The 3dσ level of NaF¹⁹⁺ at R = 0.3 bohr

An electron in ℝ³ has H = −½Δ − 11/r_A − 9/r_B in atomic units, with A and B fixed 0.3 apart. In ξ = (r_A+r_B)/0.3 and η = (r_B−r_A)/0.3, 3dσ has axial angular momentum m = 0, no node in ξ and 2 nodes in η. We enclose the 3dσ eigenvalue E.

Bounds are rounded outwards (lower ones down, upper ones up). Gaps and percentages come from the printed numbers, unless stated otherwise.

At R = 0 the level is the 3d state of charge 20, at −200/9. 1sσ, 2pσ and 3dσ never cross, so at large R they end at −121/2 (n = 1 on A), −81/2 (n = 1 on B) and −121/8 (n = 2 on A), 3dσ with parabolic numbers n₁ = 0, n₂ = 1. The united-atom series −200/9 − (1760/63)R² estimates −24.74, without proof.

With E = −(200/9)p², 2r_Ar_B(H−E) splits into
X = −∂(ξ²−1)∂ + p²(ξ²−1) − 6ξ on ξ > 1 and Y = −∂(1−η²)∂ + p²(1−η²) − 0.6η on |η| < 1.
Let α be X's lowest eigenvalue, and β Y's third. Both grow with p, and they cancel at the p of 3dσ. So any p and λ with α ≥ λ ≥ −β prove E ≥ −(200/9)p², and the reverse inequalities prove the reverse.

For a lower bound take p = 1.08 and λ = −6.55, and put ν = 6/2p = 25/9 and x = 2.16(ξ−1). Expand in Laguerre functions, f = e^(−x/2) Σ cₖLₖ(x). X is the diagonal 4.32(k+1/2) − ν(ν−1) − 6, plus D†D with D = x d/dx + x/2 − 16/9. D†D is a sum of squares that link neighbouring k. Dropping the squares that reach k ≥ 3 can only lower X + 6.55. It leaves a diagonal tail ≥ 10.7 and this form, exact in the proof and rounded here:
−2.228c₀² + 2.092c₁² + 6.412c₂² + (1.778c₀ + c₁)² + (0.7778c₁ + 2c₂)².
Gaussian elimination, here and below on the exact form, gives the pivots 0.932 (c₀), 0.306 (c₁), 2.51 (c₂). Each negative one counts an eigenvalue under λ, and with no negative pivot, α ≥ −6.55.

On series Σ (2l+1)uₗPₗ(η) of Legendre polynomials, Y − 6.55 has the form Σ [(2l+1)(l²+l−7.15)uₗ² + 0.6(l+1)(uₗ−uₗ₊₁)² + 1.1664(l+1)(l+2)(uₗ−uₗ₊₂)²/(2l+3)]. Dropping the squares that reach l ≥ 6 leaves a tail ≥ 34.85 and this symmetric 6×6 band matrix:
l | diagonal | to l+1 | to l+2 | pivot
0 | −5.772 | −0.6 | −0.7776 | −5.77
1 | −12.25 | −1.2 | −1.400 | −12.2
2 | 0.02714 | −1.8 | −2.000 | 0.235
3 | 42.14 | −2.4 | −2.592 | 30.4
4 | 123.0 | −3 | – | 96.9
5 | 256.9 | – | – | 257
With 2 negative pivots, β ≥ 6.55 and E ≥ −(200/9)(1.08)² ≥ −25.92.

For an upper bound keep every square, but set the coefficients with k ≥ 3 or l ≥ 6 to zero, which can only raise α and β. At p = 1.075, λ = −6.575 and ν = 120/43, X + 6.575 gives
−2.272c₀² + 2.028c₁² + 6.328c₂² + (1.791c₀ + c₁)² + (0.7907c₁ + 2c₂)² + (−0.2093c₂)²,
with pivots 0.934 (c₀), 0.221 (c₁), −0.953 (c₂), so α < −6.575. Y − 6.575 gives Σ [(2l+1)(l²+l−7.175)uₗ² + 0.6(l+1)(uₗ−uₗ₊₁)² + 1.155625(l+1)(l+2)(uₗ−uₗ₊₂)²/(2l+3)]:
l | diagonal | to l+1 | to l+2 | pivot
0 | −5.805 | −0.6 | −0.7704 | −5.80
1 | −12.34 | −1.2 | −1.387 | −12.3
2 | −0.1235 | −1.8 | −1.981 | 0.0810
3 | 41.93 | −2.4 | −2.568 | 7.51
4 | 126.0 | −3 | – | −173
5 | 264.0 | – | – | 265
With 3 negative pivots, β < 6.575 and E < −25.68.

Keeping N Laguerre and L Legendre terms, and tuning p, gives these bounds on E. The spreads are the distances between the two bounds on α, and on β, at the true p.
N | L | α spread | β spread | lower | upper | gap/(−E) | time
0 | 0 | – | – | −45.9 | none | – | 9 ms
2 | 4 | 0.1 | 0.4 | −28.2 | −25.4 | 11% | 8 ms
3 | 6 | 0.0002 | 0.0002 | −25.7213 | −25.7193 | 0.0078% | 8 ms
4 | 8 | 7×10⁻⁶ | 1×10⁻⁸ | −25.719865 | −25.719831 | 0.00013% | 10 ms
5 | 8 | 5×10⁻⁷ | 1×10⁻⁸ | −25.7198485 | −25.7198460 | 9.7×10⁻⁶% | 10 ms
The first row, with no squares, solves 2p + 3/p − 9/p² = 0.6. With long cuts but one whole group of squares omitted, the bound is −35.2 without D†D (37% too low), −29.2 without p²(1−η²) (14% too low) and −29.0 without 0.6(1−η) (13% too low). The estimate −24.74 was 3.8% too high.

Uncertified, the eigenfunctions of X and Y for 3dσ have ⟨ξ⟩ = 2.112, ⟨ξ²⟩ = 5.228, ⟨η⟩ = −0.022 and ⟨η²⟩ = 0.501. So ⟨1/r_A⟩ = (20/3)(2.112 − 0.022)/(5.228 − 0.501) = 2.95, ⟨1/r_B⟩ = (20/3)(2.112 + 0.022)/(5.228 − 0.501) = 3.01. Their unrounded values give ⟨−½Δ⟩ = 33.8 and, by the virial theorem, dE/dR = −27.

Changing the number of ξ nodes from 0, cuts that reach a gap of 0.01% before rounding give:
level | ξ, η nodes | p | N | L | E
3dσ | 0, 2 | 1.1 | 3 | 6 | [−25.722, −25.719]
4dσ | 1, 2 | 0.79 | 5 | 5 | [−13.943, −13.941]
5dσ | 2, 2 | 0.63 | 7 | 5 | [−8.7251, −8.7247]
6dσ | 3, 2 | 0.52 | 13 | 5 | [−5.9698, −5.9696]
7dσ | 4, 2 | 0.44 | 22 | 5 | [−4.3402, −4.3400]
Written as −400/(2(n−δ)²), their midpoints have the quantum defects δ ≈ 0.211, 0.213, 0.212, 0.212 and 0.212.